Casimir inequalities for the spin-(3/2, ½) Heisenberg dimerized J₁–J₂ chain

Each cell n ∈ ℤ has spins aₙ and bₙ of lengths 3/2 and ½ (ħ = 1), and

H = Σₙ [2 aₙ·bₙ + bₙ·aₙ₊₁ + 3 (aₙ·aₙ₊₁ + bₙ·bₙ₊₁)].

Bound the ground-state energy per cell, e, in exact rationals by adding angular momenta.

Bounds and percentage ranges are rounded outwards (lower ends down, upper ends up), but a fraction's decimal after ≈ is rounded to the nearest. The gap and percentages come from the printed bounds.

Averaged over n, let x = ⟨aₙ·bₙ⟩, y = ⟨bₙ·aₙ₊₁⟩, z = ⟨aₙ·aₙ₊₁⟩ and u = ⟨bₙ·bₙ₊₁⟩, so that e = 2x + y + 3z + 3u. A block here is two groups of spins, with one coupling inside each and one between them. The pairs in a group of total length A add up to [A(A + 1) − Σs(s + 1)]/2, and groups of lengths A ≥ B have a scalar product in [−B(A + 1), AB]. A block's lowest level is a linear inequality on the means, and a linear program combines these.

Single bonds give x ≥ −5/4, y ≥ −5/4, z ≥ −15/4 and u ≥ −3/4, so e ≥ −5/2 − 5/4 − 45/4 − 9/4 = −69/4 = −17.25.

Blocks of three spins:
- With b₁ + b₂ of length 0 or 1, 2 a₂·(b₁ + b₂) + 5 b₁·b₂ is at least 0 − 15/4 = −15/4 or −5 + 5/4 = −15/4, so 2x + 2y + 5u ≥ −15/4 (the last optimum had −35/4).
- With b₁ + a₂ of length 1 or 2, 4 b₂·(b₁ + a₂) + b₁·a₂ is at least −4 − 5/4 = −21/4 or −6 + 3/4 = −21/4, so 4x + y + 4u ≥ −21/4 (was −37/4).
- a₂·(a₁ + a₃) ≥ −3/2×(3 + 1), so z ≥ −3 (was −15/4).
Then e = (1/3)(2x + 2y + 5u) + (1/3)(4x + y + 4u) + 3z ≥ −5/4 − 7/4 − 9 = −12. An optimal point is x = −9/10, y = 3/20, z = −3, u = −9/20.

Blocks of four spins:
- a₂·(a₁ + b₂ + a₃) ≥ −3/2×(7/2 + 1), so x + 2z ≥ −27/4 (was −69/10).
- b₂·(b₁ + a₂ + b₃) ≥ −½×(5/2 + 1), so x + 2u ≥ −7/4 (was −9/5).
Then e = (1/2)(2x + 2y + 5u) + (3/4)(x + 2z) + (1/4)(x + 2u) + (3/2)z ≥ −15/8 − 81/16 − 7/16 − 9/2 = −95/8 = −11.875. An optimal point is x = −3/4, y = 1/8, z = −3, u = −1/2. Such blocks of five or six gain nothing in x, y, z and u alone.

Bring in the uncoupled p = ⟨aₙ·bₙ₊₁⟩ and q = ⟨aₙ·aₙ₊₂⟩, which must cancel in the end:
- With a₁ + b₂ + a₃ of length ½, 3/2, 5/2 or 7/2, 7 a₂·(a₁ + b₂ + a₃) + 3 (a₁·b₂ + a₁·a₃ + b₂·a₃) is at least −35/4 − 45/4 = −20, −105/4 − 27/4 = −33, −147/4 + 3/4 = −36 or −189/4 + 45/4 = −36, so 7x + 3y + 14z + 3p + 3q ≥ −36.
- With b₂ + a₃ of length 1 or 2, −4 a₁·(b₂ + a₃) + 3 b₂·a₃ is at least −6 − 15/4 = −39/4 or −12 + 9/4 = −39/4, so 3y − 4p − 4q ≥ −39/4.
- b₂·(b₁ + b₃) ≥ −½×(1 + 1), so u ≥ −1/2.
Then e = (4/21)(7x + 3y + 14z + 3p + 3q) + (2/3)(x + 2u) + (1/7)(3y − 4p − 4q) + (1/3)z + (5/3)u ≥ −48/7 − 7/6 − 39/28 − 1 − 5/6 = −45/4 = −11.25. An optimal point is x = −3/4, y = 3/4, z = −3, u = −1/2, p = 3/4, q = 9/4.

All two-group blocks of up to six among seven consecutive spins (ordered a₁, b₁, a₂, …), with 12 unknowns, stay at −45/4. The uncoupled p and q were picked with hindsight, by trying subsets of the means in this program's certificate.

From above, take products of blocks in which two groups at full length are coupled to their least total spin. The projection theorem gives the moments, and a bond between blocks has their product. Periods of 1, 2, 3 and 4 cells were searched.
- Single spins, repeated every two cells: point a₁, b₂ up and b₁, a₂ down. Then x = −3/4, y = 3/4, z = −9/4 and u = −1/4, so e ≤ −33/4 = −8.25.
- Pairs: nothing lower was found.
- Up to four spins, repeated every four cells: couple a₁ + b₂ + a₃ (spin 7/2) with a₂ to total spin 2, pointing up, so that, for example, ⟨a₂·b₂⟩ = −27/28, ⟨a₁·a₂⟩ = −81/28, ⟨bᶻ₂⟩ = 3/7, ⟨aᶻ₁⟩ = 9/7 and ⟨aᶻ₂⟩ = −1; couple b₃ + a₄ + b₅ (spin 5/2) with b₄ to total spin 2, pointing down, so that, for example, ⟨a₄·b₄⟩ = −21/20, ⟨b₃·b₄⟩ = −7/20, ⟨aᶻ₄⟩ = −7/5, ⟨bᶻ₃⟩ = −7/15 and ⟨bᶻ₄⟩ = 1/3. Then x = (−2×3/5 − 27/28 − 21/20)/4 = −45/56, y = (7/15 + 2×3/4 + 3/7)/4 = 503/840, z = (−2×81/28 − 2×9/5)/4 = −657/280 and u = (−2×1/5 − 2×7/20)/4 = −11/40, so e ≤ −7453/840 ≈ −8.8726.

Numerically, weighted clusters of 9 spins certify e ≥ −10.862 (0.6 s for the best cluster tried), and a matrix-product state of bond dimension 32 certifies e ≤ −10.428 (0.8 s). The gap between the rational bounds −45/4 and −7453/840 is 2.38, about 23% of |e| ≈ 10.428. By the numerical bounds, the rational lower bound's own error is 16 to 35% of that gap.

The matrix-product state has x = −0.7980, y = 0.5924, z = −2.7537, u = −0.3879, p = 0.6395 and q = 1.8332 (uncertified). Its excess over −45/4, which includes its own error, is the sum of each inequality's slack times its multiplier:

inequality | slack | multiplier | product
7x + 3y + 14z + 3p + 3q ≥ −36 | 1.0575 | 4/21 | 0.2014
x + 2u ≥ −7/4 | 0.1762 | 2/3 | 0.1175
3y − 4p − 4q ≥ −39/4 | 1.6364 | 1/7 | 0.2338
z ≥ −3 | 0.2463 | 1/3 | 0.0821
u ≥ −1/2 | 0.1121 | 5/3 | 0.1868

These products, from the rounded means, add up to 0.8216.